Is there a gap in a qutrit chain with the moves 02 ↔ 22 and 11 ↔ 20?

Each site of an infinite chain has the states |0⟩, |1⟩, |2⟩, and H = Σhᵢ, where hᵢ acts on 2 consecutive sites as P₁ + P₂ + (1/2)P₃, with orthogonal projectors on
P₁: 2|02⟩ − |22⟩
P₂: |11⟩ − |20⟩
P₃: |01⟩
Bound Δ, the infimum of the positive spectrum over all finite defects and domain walls between zero-energy states.

All bounds are rounded outwards (lower ones down, upper ones up). The percentage width comes from the printed bounds, as does the percentage after “at least”, which is rounded down.

Up to period 3, the repeating patterns on which no term acts are 0 and 12.

Upper bounds. H maps a finite defect in such patterns only to other shapes and positions of it, and any positive level among these is at least Δ. A search of hundreds of defects for low levels gave these examples:
- …1212 21 000… and …2121 021 000… form a closed class, which stays in place. On it 5H = [[1,−2], [−2,4]]. Here there is 1 zero mode, and the next level is 1.
- …000 1 000… cannot move. On it H = 1/2.
- …1212 2 000…, …2121 1 000…, …2121 02 000… and …2121 011 000… form a closed class, which stays in place. On it 10H = [[7,−5,−4,0], [−5,5,0,0], [−4,0,13,−5], [0,0,−5,10]]. Here the lowest level is at most 0.0213391, a root of 40x⁴ − 140x³ + 150x² − 50x + 1.

On 3 sites, h₁+h₂ splits the strings on which it acts into connected classes:
001 (and 3 more with this spectrum): 1/2
002 022 112 202 222: [[8,−4,0,0,0], [−4,10,0,0,−4], [0,0,5,−5,0], [0,0,−5,13,−4], [0,−4,0,−4,4]]/10, characteristic polynomial x(125x⁴ − 500x³ + 675x² − 350x + 58), eigenvalues 0, 0.321, 0.628, 1.37, 1.68
011 020 211 220: [[10,−5,0,0], [−5,13,0,−4], [0,0,5,−5], [0,−4,−5,7]]/10, characteristic polynomial 40x⁴ − 140x³ + 150x² − 50x + 1, eigenvalues 0.0213, 0.604, 1.08, 1.79
021 221 (and 2 more with this spectrum): [[4,−2], [−2,1]]/5, eigenvalues 0, 1
111 120 201: [[2,−1,−1], [−1,1,0], [−1,0,2]]/2, characteristic polynomial 8x³ − 20x² + 12x − 1, eigenvalues 0.0990, 0.777, 1.62

Lower bounds. Let εₘ be the least nonzero level of m consecutive terms with open ends. Terms more than 1 apart commute, so their products are ≥ 0, and ‖h‖ ≤ 1. Squaring the block and adding its translates, as Knabe did, then gives Δ ≥ (mεₘ − 1)/(m − 1), which no length below makes positive. More flexibly, a semidefinite program makes Σᵢⱼhᵢhⱼ/(m − |i − j|) − γΣhᵢ/m + Y⊗1 − 1⊗Y ≥ 0 on the block, where Y acts on the excited states of m − 1 terms, within each class of strings that they connect. Over all translates Y cancels and only distant products are missing, so H² ≥ γH and Δ ≥ γ.
m | largest matrix | εₘ ≥ | in the class of | unknowns in Y | γ | seconds
2 | 5 | 0.0213 | 011 | 3 | fails (≈ −0.62) | 0.02
3 | 12 | 0.00526 | 0002 | 33 | fails (≈ −0.076) | 0.04
4 | 30 | 0.00526 | 00021 | 243 | 0.0144 | 0.3
5 | 75 | 0.00526 | 000210 | 1620 | 0.0213390 | 1
6 | 202 | 0.00526 | 0002100 | – | not run | 0.2

What mattered at m = 5. Each version of that inequality is limited by a worst block state (uncertified), whose products at distance 0, 1, … add up to about the best γ, in units of its energy. With Y = 0 it has 30, 55, 15, ≈0, ≈0% of its energy on successive terms (averaged over degenerate states), whereas Y forces equal shares.
version | % of its energy in the leading parts of h | products by distance | γ
Y = 0 | P₂: 59, P₃: 25, P₁: 16 | 0.876, −1.063, ≈0, ≈0, ≈0 | none
no products beyond distance 1 | P₂: 45, P₁: 34, P₃: 21 | 0.896, −1.030 | none
full | P₃: 41, P₂: 40, P₁: 19 | 0.7954, −0.7740, ≈0, ≈0, ≈0 | 0.0213390

So 0.0213390 ≤ Δ ≤ 0.0213391, a width of under 0.001% of the upper bound. The level ε₆ ≤ 0.00527, with 50, 43, 7, ≈0, ≈0, ≈0% of its energy on successive terms (averaged over its degenerate states), lies at least 75% below Δ: the ends put it inside the bulk gap.